Relaxation rate of a birth–death process with saturating self-activation

A count n = 0, 1, 2, … rises by one at rate b(n) = 16 + 3n/(n + 3) (inflow + saturating self-activation) and falls by one at rate d(n) = 3n + 0.2n(n − 1) + 0.1n(n − 1)(n − 2) (decay + pairwise competition + three-body loss). Bound the generator's gap Δ, with no cut-off on n.

Bounds are rounded outwards (lower ones down, upper ones up), and the constant B in Hardy's inequality is rounded up. Percentages come from the printed bounds.

For any observable f, the differences f(n+1) − f(n) decay under a tridiagonal matrix whose row n is −d(n), a(n) = b(n) + d(n+1), −b(n+1). Constants drop out, so its lowest level is Δ. A positive trial vector with successive ratios v(n) gives Chen's Barta-type bound Δ ≥ inf κ(n), κ = a(n) − d(n)/v(n−1) − b(n+1)v(n).
With v = 1, κ = (3n⁴ + 22n³ + 73n² + 222n + 270)/[10(n + 3)(n + 4)], and runs 2.25, 2.95, 4.1, 81/14, 8.04, 10.875, …. Its least value is at n = 0, so Δ ≥ 9/4.

From π(n+1)/π(n) = b(n)/d(n+1), the equilibrium π runs 0.011, 0.057, 0.148, 0.236, 0.246, 0.174, 0.087, 0.031, 0.0081, …, with median 4. Hardy's inequality gives Δ ≥ 1/(4B), where B is the largest product of a tail's probability and the resistance Σ1/(πb) between it and the median. From the unrounded π, the largest on each side are 0.216 × 0.634 for n ≤ 2 and 0.128 × 0.550 for n ≥ 6. So Δ ≥ 1/(4 × 0.137) ≥ 1.82.

To force κ ≥ x, take p(n) = b(n+1)v(n) from the pivots p(n) = a(n) − x − b(n)d(n)/p(n−1):
n | b | d | a | p at x = 6.5, rounded down | at 6.6, up
0 | 16 | 0 | 19 | 12.5 | 12.4
1 | 16.75 | 3 | 23.15 | 12.63 | 12.5
2 | 17.2 | 6.4 | 28 | 12.78 | 12.6
3 | 17.5 | 10.8 | 34.3 | 13.01 | 12.7
4 | 124/7 | 16.8 | 299/7 | 13.33 | 12.69
5 | 17.875 | 25 | 53.875 | 13.85 | 12.07
6 | 18 | 36 | 68.4 | 15.11 | 8.114
7 | 18.1 | 50.4 | 86.9 | 20.02 | −32.12
8 | 200/11 | 68.8 | 6049/55 | – | –
As p(7) ≥ b(8), continue with v = 1. Then κ(8 + j) − 6.5 ≥ (3j⁴ + 118j³ + 1688j² + 10263j + 21690)/[10(j + 11)(j + 12)] ≥ 0, so Δ ≥ 6.5. The pivot −32.12 shows that a finite block has a level at or below 6.6, so Δ ≤ 6.6.

The same two tests, with x optimized:
pivots kept | tail v | Δ ≥ | Δ ≤ | width over the best upper bound | seconds
2 | 1 | 2.84 | 13.7 | 166% | 0.1
3 | 1 | 3.69 | 10.8 | 109% | 0.2
5 | 1 | 5.63 | 7.66 | 31% | 0.1
7 | 1 | 6.448 | 6.67 | 3.4% | 0.1
9 | 1 | 6.5222 | 6.5301 | 0.12% | 0.1
10 | 1 | 6.52408 | 6.52508 | 0.015% | 0.1
12 | 1 | 6.52432 | 6.52433 | <0.001% | 0.1

So 6.52432 ≤ Δ ≤ 6.52433, a width of under 0.001% of the upper bound. Hardy reaches 28% of that bound, and v = 1 reaches 34%. The test function n has ⟨b⟩/Var n ≈ 17.6/2.42, about 1.11 times that bound (uncertified).